Quantum free energy of scalar vibrations on the NiAs net at T = 1/8

The infinite NiAs net has sites A, B, C and D in each cell (r₁,r₂,r₃). The bonds are A–B, A–B(1,0,0), A–B(0,1,0), A–D(0,0,−1), A–D(1,0,−1), A–D(0,1,−1), B–C, B–C(1,0,0), B–C(0,1,0), C–D, C–D(−1,0,0), C–D(0,−1,0) and their translates, where a bare letter means cell 0. Each site has one displacement u, with mass 1. Bonds have energy ½κ(u − u′)², with κ = 1 on every bond. With ħ and Boltzmann's constant 1, bound W, the excess of the quantum over the classical free energy per mode.

Bounds are rounded outwards (lower ones down, upper ones up), and the gaps between them come from the printed numbers.

W is the mean of g = T ln(sinh y/y), y = 4√x, over the eigenvalues x = ω² of D, the matrix of force constants. As a sum of T ln(1 + x/ν²) over Matsubara frequencies ν, g(x) has derivatives of alternating sign. The largest absolute row sum of D is 12, so x ≤ 12.

Summing the squares in a row of Dᵏ gives the diagonal of D²ᵏ.
At A and C, D²: 6² + 6×1² = 42; D⁴: 42² + 6×12² + 12×2² + 6×1² = 2682; D⁶: 324² + 6×123² + 12×36² + 6×18² + 6×6² + 6×5² + 12×3² + 6×2² + 12×1² = 213756; D⁸: 2682² + 6×1224² + 12×480² + 6×244² + 6×144² + 6×120² + 12×72² + 6×48² + 12×24² + 2×15² + 18×12² + 12×8² + 6×6² + 12×4² + 12×2² + 12×1² = 19602234.
At B and D, D²: 6² + 6×1² = 42; D⁴: 42² + 6×12² + 2×3² + 6×2² + 12×1² = 2682; D⁶: 324² + 6×123² + 2×54² + 6×36² + 12×18² + 6×6² + 6×5² + 12×3² + 6×2² + 12×1² = 213756.

For k = 0, 1, …, the moments mₖ = ⟨xᵏ⟩ begin 1, 6, 42, 324, 2682, 23436, 213756, 2018232. The means of (12 − x)xᵏ begin 6, 30, 180, 1206, 8748, 67476.

A Gauss, Radau or Lobatto rule replaces the spectrum by a few weighted nodes with the same moments up to order K, fixing none, one or both ends of x's range as nodes. The others are the roots of a polynomial that is orthogonal under the weight which vanishes at those ends. The rule integrates a Hermite interpolant of g, whose remainder has one sign, so rules with a node at 0 give lower bounds and the others upper bounds.
K = 1: Lobatto gives (1/2) g(0) + (1/2) g(12), so W ≥ 0.658.
   Gauss gives g(6), so W ≤ 0.853.
K = 2: Radau gives (1/7) g(0) + (6/7) g(7), so W ≥ 0.806.
   Radau gives (6/7) g(5) + (1/7) g(12) ≈ 0.6493 + 0.1881, so W ≤ 0.838.
K = 3: Lobatto gives (1/12) g(0) + (5/6) g(6) + (1/12) g(12) ≈ 0 + 0.7107 + 0.1097, so W ≥ 0.820.
   Gauss, from the roots of x² − 12x + 30, gives 0.5000 g(6 − √6) + 0.5000 g(6 + √6) ≈ 0.302 + 0.530, so W ≤ 0.832.
K = 4: Radau, from the roots of 5x² − 69x + 213, gives (3/71) g(0) + 0.61479 g((69 − √501)/10) + 0.34296 g((69 + √501)/10) ≈ 0 + 0.4447 + 0.3818, so W ≥ 0.8265.
   Radau, from the roots of 5x² − 51x + 105, gives 0.34296 g((51 − √501)/10) + 0.6148 g((51 + √501)/10) + (3/71) g(12) ≈ 0.17840 + 0.59633 + 0.05564, so W ≤ 0.8304.
K = 5: Lobatto, from the roots of 5x² − 60x + 159, gives (3/106) g(0) + 0.4717 g((30 − √105)/5) + 0.471698 g((30 + √105)/5) + (3/106) g(12) ≈ 0 + 0.30567 + 0.48504 + 0.03727, so W ≥ 0.8279.
   Gauss, from the roots of x³ − 18x² + 93x − 126, gives 0.2000 g(6 − √15) + (3/5) g(6) + 0.2000 g(6 + √15) ≈ 0.08442 + 0.51170 + 0.23360, so W ≤ 0.8298.
K = 6: Radau, from the roots of 189x³ − 3827x² + 23442x − 41919, gives 0.0182495 g(0) + 0.315354 g(3.1791) + 0.529903 g(6.7806) + 0.136493 g(10.289) ≈ 0 + 0.17637 + 0.48879 + 0.16355, so W ≥ 0.82871.
   Radau, from the roots of 189x³ − 2977x² + 13242x − 14889, gives 0.136493 g(1.7111) + 0.5299031 g(5.219363) + 0.315354 g(8.8209) + 0.0182495 g(12) ≈ 0.049211 + 0.412844 + 0.343420 + 0.024031, so W ≤ 0.82951.

Gaps are relative to the last row's midpoint, W ≈ 0.829, and some odd K are skipped.
K | W ≥ | W ≤ | gap/W
6 | 0.82871 | 0.82951 | 0.097%
7 | 0.82896 | 0.82938 | 0.051%
8 | 0.82912 | 0.82933 | 0.025%
10 | 0.829219 | 0.829278 | 0.0071%
12 | 0.829245 | 0.829264 | 0.0023%
14 | 0.8292529 | 0.8292591 | 0.00075%
16 | 0.8292554 | 0.8292576 | 0.00027%
These rules and 16 exact moments took 0.2 s. The Wigner–Kirkwood series begins 2 − 112/15 + 2048/35 − 305152/525 ≈ −528.2, with growing terms. Over a range of T, K = 8 gives:
T | W ≥ | W ≤
1/2 | 0.419342 | 0.419343
1/4 | 0.637565 | 0.637578
1/8 | 0.82912 | 0.82933
1/16 | 0.96775 | 0.96839
1/32 | 1.0585 | 1.0596

Doubling the mass of every D changes the moments to 1, 21/4, 135/4, 243, 7527/4, …, and K = 16 then gives 0.7530923 ≤ W′ ≤ 0.7530942. The reduced isotopic partition-function ratio r per D has ln r = 4(W − W′)/T, so 2.43715 ≤ ln r ≤ 2.43729, where Bigeleisen and Mayer's first-order formula gives 8.00.